Ground state of 27 particles with the inverse-cube repulsion 1/r³ in a 3D quartic trap

27 identical classical particles move in 3 dimensions, each with the energy U = ρ⁴/4 at distance ρ from the centre. Each of the 351 pairs adds v = 1/r³, with r the straight-line distance. Enclose the lowest energy E₀ over all configurations.

Bounds are rounded outwards (lower ones down, upper ones up). Gaps come from the printed bounds.

The tangent in r² at r = 2.08 gives v ≥ 0.27781 − 0.038528r² (rounded outwards). As Σ_pairs r² ≤ 27 Σρ², each particle is left with U − 1.040256ρ² ≥ −1.0822, and E₀ ≥ 68.2.

The best of 600 numerical descents (point group Cs), with its particles grouped by ρ, and with distances and energies from the unrounded positions:
particles | ρ | nearest r | ΣU | Σv within
2 | 0.53 to 0.55 | 1.08 | 0.043 | 0.793
25 | 1.63 to 1.71 | 1.13 to 1.28 | 48.220 | 51.712
Pairs between rows add 11.845. The total, verified and rounded up, gives E₀ ≤ 112.62.

Let K(x, x′) = Σ_m K_m(ρ, ρ′) P_m(cos γ), with Legendre polynomials of the angle γ at the centre. If each K_m is a positive semidefinite form in a few functions of ρ, then Σ_ij K, with i = j included, is a sum of squares. Subtracting it and sharing the one-body terms among the pairs gives E₀ ≥ 351 min [v − 2K(x, x′) + W(x) + W(x′)] with W = [U − K(x, x)]/26. With functions adapted to the trial configuration above, a semidefinite program picks K at sampled positions, and the minimum is then bounded rigorously on small cells, and far out by the growth of U. Its dual, the relaxed optimum, is a pair distribution that no configuration need have. The table gives its (uncertified) particle count and mean ρ in zones cut midway between the rows above. Gaps are relative to 27a|v′(a)| = 53.3, with a = 1.15 the median nearest distance.
functions for m = 0, 1, … | relaxed optimum | lower bound | gap | seconds
3 1 1 1 | 1.11 at 0.63, 25.89 at 1.47 | 89.4 | 44% | 5.6
4 2 2 1 1 1 | 0.03 at 0.57, 26.97 at 1.53 | 104.17 | 16% | 6.6
5 3 3 2 2 1 1 1 | 1.18 at 0.23, 25.82 at 1.63 | 110.66 | 3.7% | 7.7
6 4 4 3 3 2 2 1 1 1 | 1.98 at 0.54, 25.02 at 1.66 | 111.88 | 1.4% | 9.4
7 5 4 4 4 3 3 2 2 1 1 1 1 | 1.99 at 0.54, 25.01 at 1.66 | 111.98 | 1.2% | 10

A harmonic costs nothing on a thin shell where its own sum vanishes. On the trial's largest row, the unrounded angles give Σ_ij P_m(cos γ) = 0.0003, 0.03, 0.11, 0.13, 0.35, 0.63, 1.27, 35.11, 122.21, 25.03, 8.42, 4.55 for m = 1 to 12. Of the best kernel's gap of 0.64 (with shares from unrounded values), 21% is the trial's Σ_ij K, led by m = 5 (5%), m = 6 (4%), m = 7 (3%) and m = 3 (3%). Passing from sampled positions to whole cells loses 12%, and the rest is pairs above the minimum.

The number n of particles with ρ < 1.0625 is 2 in the trial and 1.99 in the best kernel's relaxed optimum. Once n is fixed, pairs with two, one or no particles there can have separate minima. For n = 2 a new kernel gives 1 × 0.33479 + 50 × 0.31907 + 300 × 0.3191 ≥ 112.01. One more kernel is made for n = 0 to 1 together and one for n = 3 to 27 together (27 s in all), and each n takes the best bound from any kernel, the earlier ones included:
n | E, at least
0 | 112.46
1 | 112.30
2 | 112.01
3 | 112.23
4 | 112.57
5 to 27 | 112.93
Bounds above 112.62 rule out all but n = 0 to 4 for a ground state. In all, 112.01 ≤ E₀ ≤ 112.62, a gap of 1.1% against the tangent's 83%.